Testing the textbook uncertainty estimate for a Coulomb-plus-linear potential in three dimensions

(a) A particle in three dimensions has H = −∇² + V with V = r/4 − 6/r (ħ²/2m = 1). E₀ is its lowest energy with angular momentum ℓ = 3. The kinetic energy here is at least (81/4)/⟨r²⟩. Let C be the minimum over s > 0 of F = 81/(4s²) + V(s). Prove or refute the claim E₀ ≥ C.
(b) As in (a), with V = r/2 − 6/r.
(c) As in (a), with V = 9r − 6/r.

Bounds, including those on C, are rounded outwards (lower ones down, upper ones up). Gaps and percentages come from the rounded numbers as printed.

(a) Writing ψ = r³Yf(r), with Y a spherical harmonic, makes f a radial function in 9 dimensions, with ∇²f = f″ + 8f′/r and weight r⁸.

Jensen's inequality would settle it if V were convex in r², but r/4 and −6/r are concave in it. Here F = s/4 − 6/s + 81/(4s²), and
  s²(F − 19/25) = s³/4 − 19s²/25 − 6s + 81/4 = (s − 4)²(s/4 + 11/9) + (4/225)(s − 25/4)² ≥ 0
while F(4) = 1 − 3/2 + 81/64 = 49/64 < 0.766. So C is at most that, and at least 19/25 = 0.76.

Take f = φ = r e^(−3r/2), so that f′/φ = 1/r − 3/2. Averaging over the normalized φ², ⟨rⁿ⁺¹⟩/⟨rⁿ⟩ = (n + 11)/3, so ⟨1/r²⟩ = 1/10, ⟨1/r⟩ = 3/10 and ⟨r⟩ = 11/3. Then
  kinetic = ⟨9/4 − 3/r + 1/r²⟩ = 9/4 − 9/10 + 1/10 = 29/20
  potential = ⟨r/4 − 6/r⟩ = 11/12 − 9/5 = −53/60
and E₀ ≤ 29/20 − 53/60 = 17/30 < 0.567. That is less than C, so the claim is false.

A valid lower bound. For real W(r), integrating ‖f′ + Wf‖² by parts gives H = A†A + U, with A = d/dr + W and U = V + div W − W², where div W = W′ + 8W/r (it is enough to treat f that vanish near r = 0). As A†A ≥ 0, E₀ ≥ inf U, and a number lies under U if the difference can be written with no negative term. With W = a, U = r/4 − a² + (8a − 6)/r, and inf U is largest near a = 1.14. For W = 6/5,
  div W = 48/(5r) and W² = 36/25
  U = r/4 − 36/25 + 18/(5r)
  r(U − 216/475) = r²/4 − 36r/19 + 18/5 = (1/4)(r − 72/19)² + 18/1805 ≥ 0
so E₀ ≥ 216/475 > 0.454.

So 0.454 ≤ E₀ ≤ 0.567, a gap of 8.4% of the kinetic energy (1.34). Numerically (uncertified) E₀ ≈ 0.5615. On the same scale the lower bound misses it by 8.0%, and the upper by 0.41%. C ≈ 0.7655 lies above the numerical E₀ by 15% of that scale.

(b) Jensen's inequality would settle it if V were convex in r², but r/2 and −6/r are concave in it. Here F = s/2 − 6/s + 81/(4s²), and
  s²(F − 42/25) = s³/2 − 42s²/25 − 6s + 81/4 = (s − 10/3)²(s/2 + 49/75) + (s − 18/5)² + 83/2700 ≥ 0
while F(7/2) = 7/4 − 12/7 + 81/49 = 331/196 < 1.6888. So C is at most that, and at least 42/25 = 1.68.

Take f = φ = r² e^(−2r), so that f′/φ = 2/r − 2. Averaging over the normalized φ², ⟨rⁿ⁺¹⟩/⟨rⁿ⟩ = (n + 13)/4, so ⟨1/r²⟩ = 4/33, ⟨1/r⟩ = 1/3 and ⟨r⟩ = 13/4. Then
  kinetic = ⟨4 − 8/r + 4/r²⟩ = 4 − 8/3 + 16/33 = 20/11
  potential = ⟨r/2 − 6/r⟩ = 13/8 − 2 = −3/8
and E₀ ≤ 20/11 − 3/8 = 127/88 < 1.4432. That is less than C, so the claim is false.

A valid lower bound. With W = a, U = r/2 − a² + (8a − 6)/r, and inf U is largest near a = 1.32. For W = 4/3,
  div W = 32/(3r) and W² = 16/9
  U = r/2 − 16/9 + 14/(3r)
  r(U − 19/15) = r²/2 − 137r/45 + 14/3 = (1/2)(r − 137/45)² + 131/4050 ≥ 0
so E₀ ≥ 19/15 > 1.2666.

So 1.2666 ≤ E₀ ≤ 1.4432, a gap of 9.7% of the kinetic energy (1.82). Numerically (uncertified) E₀ ≈ 1.43572. On the same scale the lower bound misses it by 9.3%, and the upper by 0.41%. C ≈ 1.68692 lies above the numerical E₀ by 14% of that scale.

(c) Jensen's inequality would settle it if V were convex in r², but 9r and −6/r are concave in it. Here F = 9s − 6/s + 81/(4s²), and
  s²(F − 739/40) = 9s³ − 739s²/40 − 6s + 81/4 = (s − 3/2)²(9s + 13/2) + (81/40)(s − 5/3)² ≥ 0
while F(3/2) = 27/2 − 4 + 9 = 37/2 = 18.5. So C is at most that, and at least 739/40 > 18.47.

The state f = e^(−a²r²/2) has ⟨rⁿ⁺²⟩/⟨rⁿ⟩ = (n + 9)/(2a²) and ⟨r⟩ = 128/(35√π·a), and kinetic energy 9a²/2. So ⟨H⟩ = 9a²/2 + 1152/(35√π·a) − 192a/(35√π), which has a minimum near a = 1.40, and a = 4/3 gives E₀ ≤ 8 + 864/(35√π) − 256/(35√π) = 8 + 608/(35√π) < 17.81. That is less than C, so the claim is false.

A valid lower bound. With W = a, U = 9r − a² + (8a − 6)/r, and inf U is largest near a = 2.90. For W = 3,
  div W = 24/r and W² = 9
  U = 9r − 9 + 18/r
  r(U − 82/5) = 9r² − 127r/5 + 18 = 9(r − 127/90)² + 71/900 ≥ 0
so E₀ ≥ 82/5 = 16.4.

So 16.40 ≤ E₀ ≤ 17.81, a gap of 16% of the kinetic energy (8.83). Numerically (uncertified) E₀ ≈ 17.671. On the same scale the lower bound misses it by 14%, and the upper by 1.6%. C ≈ 18.497 lies above the numerical E₀ by 9.4% of that scale.